Weighted clusters for the SU(3) Heisenberg model on the simplex-decorated hyperhoneycomb lattice, J = (1, 0.2, 0.8, 0.5)

SU(3) spins, each with three colours, sit on the infinite hyperhoneycomb lattice with every site replaced by a fully connected group of sites, one for each of its bonds. Its 3D cell has twelve sites (A1 to A8, B1 to B4), and B4(0,0,−1) is B4 shifted by (0,0,−1) cells. Each cell's 18 bonds form four symmetry classes:
class 1, J₁ = 1: A1–B1, A2–B2, A3–B1, A4–B3, A5–B3, A6–B4, A7–B2, A8–B4 (making three-site paths)
class 2, J₂ = 0.2: A1–A3, A2–A7, A4–A5, A6–A8 (making dimers)
class 3, J₃ = 0.8: B1–B3, B2–B4(0,0,−1) (making dimers)
class 4, J₄ = 0.5: A1–A2, A3–A7(0,1,0), A4–A6, A5–A8(−1,0,0) (making dimers)
H = Σ J Pᵢⱼ counts each bond once. Pᵢⱼ swaps two sites' colours. Bound the ground-state energy per site, e.

Bounds are rounded outwards (lower ones down, upper ones up). Unless stated otherwise, gaps and percentages come from the printed numbers.

Let p₁, p₂, p₃, p₄ be the means of ⟨P⟩ over each class. Then e = (2/3)p₁ + (1/15)p₂ + (2/15)p₃ + (1/6)p₄. The contents of Young diagrams with at most three rows show p₁ ≥ −1 on a bond, p₄ ≥ −1 on a bond, p₁ + p₂ + p₄ ≥ −2 on a three-arm star (A1, A2, A3, B1) and 2p₁ + p₃ ≥ −2 on a three-arm star (B1, A1, A3, B3). Multiplying by 1/3, 0.1, 1/15 and 2/15 and summing gives e ≥ −0.8334.

Any state bounds e from above. These repeat a unit along the given cell vectors, perhaps with commuting or disjoint gates on top, so that interval arithmetic can evaluate them on the infinite lattice.
optimized unit | repeated by | e ≤
twelve unentangled spins | (1,0,0) (0,1,0) (0,0,1) | 10⁻⁶
four 6-site clusters | (1,0,0) (0,2,0) (0,1,−1) | −0.6503
four 6-site clusters joined by eight 3-site gates | (1,0,0) (0,2,0) (0,1,−1) | −0.6636

For Anderson's cluster bound, spread one cell's total couplings, 8 for p₁, 0.8 for p₂, 1.6 for p₃ and 2 for p₄, over the matching terms in a cluster, to make an operator W. Averaged over its symmetry copies, ⟨W⟩ = 12e in the ground state, so e ≥ λ/12 for its lowest eigenvalue λ. The weights can be tuned, and other terms added with weights that cancel over equivalent places, since neither changes that average. These are four of 28 clusters tried with tuned weights, each the best trade-off of bound and simplicity in its size range, except III, picked as a weaker contrast:
I, B1 with its three neighbours and two further sites: B1, B3, A1, A3, A2, A7(0,1,0)
II, A1 with its three neighbours and five further sites: A1, A3, B1, A2, B2, A7, A7(0,1,0), B3, B4(0,0,−1)
III, B1 with two of its three neighbours and six further sites: B1, A1, A3, A2, A7(0,1,0), B2, B2(0,1,0), B4(0,0,−1), B4(0,1,−1)
IV, A1 with its three neighbours and seven further sites: A1, A3, B1, A2, B2, A7, A7(0,1,0), B3, B4(0,0,−1), A3(0,−1,0), B2(0,1,0)

The table has certified lower bounds on e, with the number of free weights in brackets. The gap is from a row's best bound to the best trial state's energy, relative to 1.0080, that state's depth below the infinite-temperature energy 31/90.
cluster | sites | bonds by class | equal weights | tuned weights | added pair terms | added three-site terms | gap | seconds
I | 6 | 2+1+1+2 | −0.6918 | none free | none free | none free | 2.8% | <0.1
II | 9 | 4+2+2+2 | −0.6972 | −0.6817 (6) | −0.6799 (18) | −0.6791 (54) | 1.5% | 2
III | 9 | 4+1+2+2 | −0.8363 | −0.8357 (1) | −0.8356 (2) | −0.8356 (4) | 17% | 0.2
IV | 11 | 5+2+2+3 | −0.6987 | −0.6800 (8) | −0.6780 (32) | not run | 1.4% | 7
On IV, tuned weights close 53% of the gap from −0.6987 and added pair terms 5.7%. The 6 sites of I beat the 9 of III by 0.1438.

Number the sites of II from 1 to 9. Each row's terms share its weight evenly.
for | terms | equal weight | mean in a ground state of that W | tuned weight
p₁ | 1–3 | 2 | −0.964 | 2.9
p₁ | 2–3 | 2 | −0.756 | 3.7
p₁ | 4–5 | 2 | −0.932 | 0.8
p₁ | 5–6 | 2 | −0.973 | 0.6
p₂ | 1–2 | 0.4 | −0.674 | 0.8
p₂ | 4–6 | 0.4 | −0.942 | 0
p₃ | 3–8 | 0.8 | −0.108 | 1.3
p₃ | 5–9 | 0.8 | 0.053 | 0.3
p₄ | 1–4 | 1 | 0.003 | 1.1
p₄ | 2–7 | 1 | −0.428 | 0.9
Equal weights let p₁ be −0.973 on 5–6 but −0.756 on the equivalent 2–3. Tuning gives these two terms the weights 0.60 and 3.7, and both means become −0.925 in a mixture of the tuned W's lowest states. For the Young diagrams [4,3,2], [3,3,3], [5,2,2], [4,4,1], [5,3,1], W's lowest levels are −8.1822, −8.1795, −8.1790, −7.5896, −7.5556, and no other sector goes below the least of them. With these rounded weights, interval Cholesky factorization proves W ≥ −8.1822, so e ≥ −0.6819. The table's −0.6817 comes from a separate certificate, with the weights tuned to seven decimals.

That optimum still tells apart operators that the lattice makes equivalent. Added terms equalize the sets (a) and (b) in turn, each the best of up to four tried, using five of the twelve further free weights.
set | added terms | mean just before its turn | weight
(a) | P on 1–9 | 0.368 | 0.04
(a) | P on 4–8 | 0.325 | −0.01
(a) | P on 7–8 | −0.289 | −0.03
(b) | P on 1–8 | 0.417 | 0.03
(b) | P on 2–8 | 0.443 | 0.09
(b) | P on 4–9 | 0.340 | −0.11
(b) | P on 6–9 | 0.507 | −0.01
The ten earlier weights are now 3.17, 2.74, 1.54, 0.55, 0.84, −0.04, 1.22, 0.38, 1.22, 0.78. With this rounding, W ≥ −8.1624, so e ≥ −0.6802, a gain of 0.0017. With unrounded weights, the two steps bring 77% and 23% of the gain. The table's −0.6799 comes from a separate certificate, with all 18 free weights tuned to seven decimals.

The best lower bound is the table's entry for IV with added pair terms, whose certificate isn't printed. So −0.6780 ≤ e ≤ −0.6636, which is 0.6636 to 0.6780 below the unentangled state's 0.
uncertified mean | optimum of cluster IV | best trial state | difference × coefficient in e
p₁ | −0.9310 | −0.9554 | −0.0163
p₂ | −0.8708 | −0.9798 | −0.0073
p₃ | 0.0398 | 0.0835 | 0.0058
p₄ | −0.0270 | 0.1647 | 0.0320
The last column adds up to 0.0142, which differs from cluster IV's gap of 0.0144 owing to rounding.

Retuning cluster II, without added terms, at other values of J₂ gives these bounds, beside its uncertified means:
J₂ | e ≥ | p₁ | p₂ | p₃ | p₄
−0.4 | −0.6720 | −0.50 | 0.89 | −0.93 | −0.56
−0.2 | −0.6259 | −0.63 | 0.35 | −0.48 | −0.70
0 | −0.6315 | −0.86 | −0.58 | −0.06 | −0.32
0.4 | −0.7419 | −0.94 | −0.93 | 0.03 | 0.04
0.6 | −0.8053 | −0.95 | −0.97 | 0.02 | 0.10
1 | −0.9356 | −0.95 | −0.98 | 0.02 | 0.14
Used as a trial state at another J₂, the original ground state has energy e + ((1/3)p₂)(J₂ − 0.2), which can't be below that row's bound. Since e ≤ −0.6636, J₂ = 0 gives p₂ ≤ (−0.6315 + 0.6636)/(−1/15) ≤ −0.481.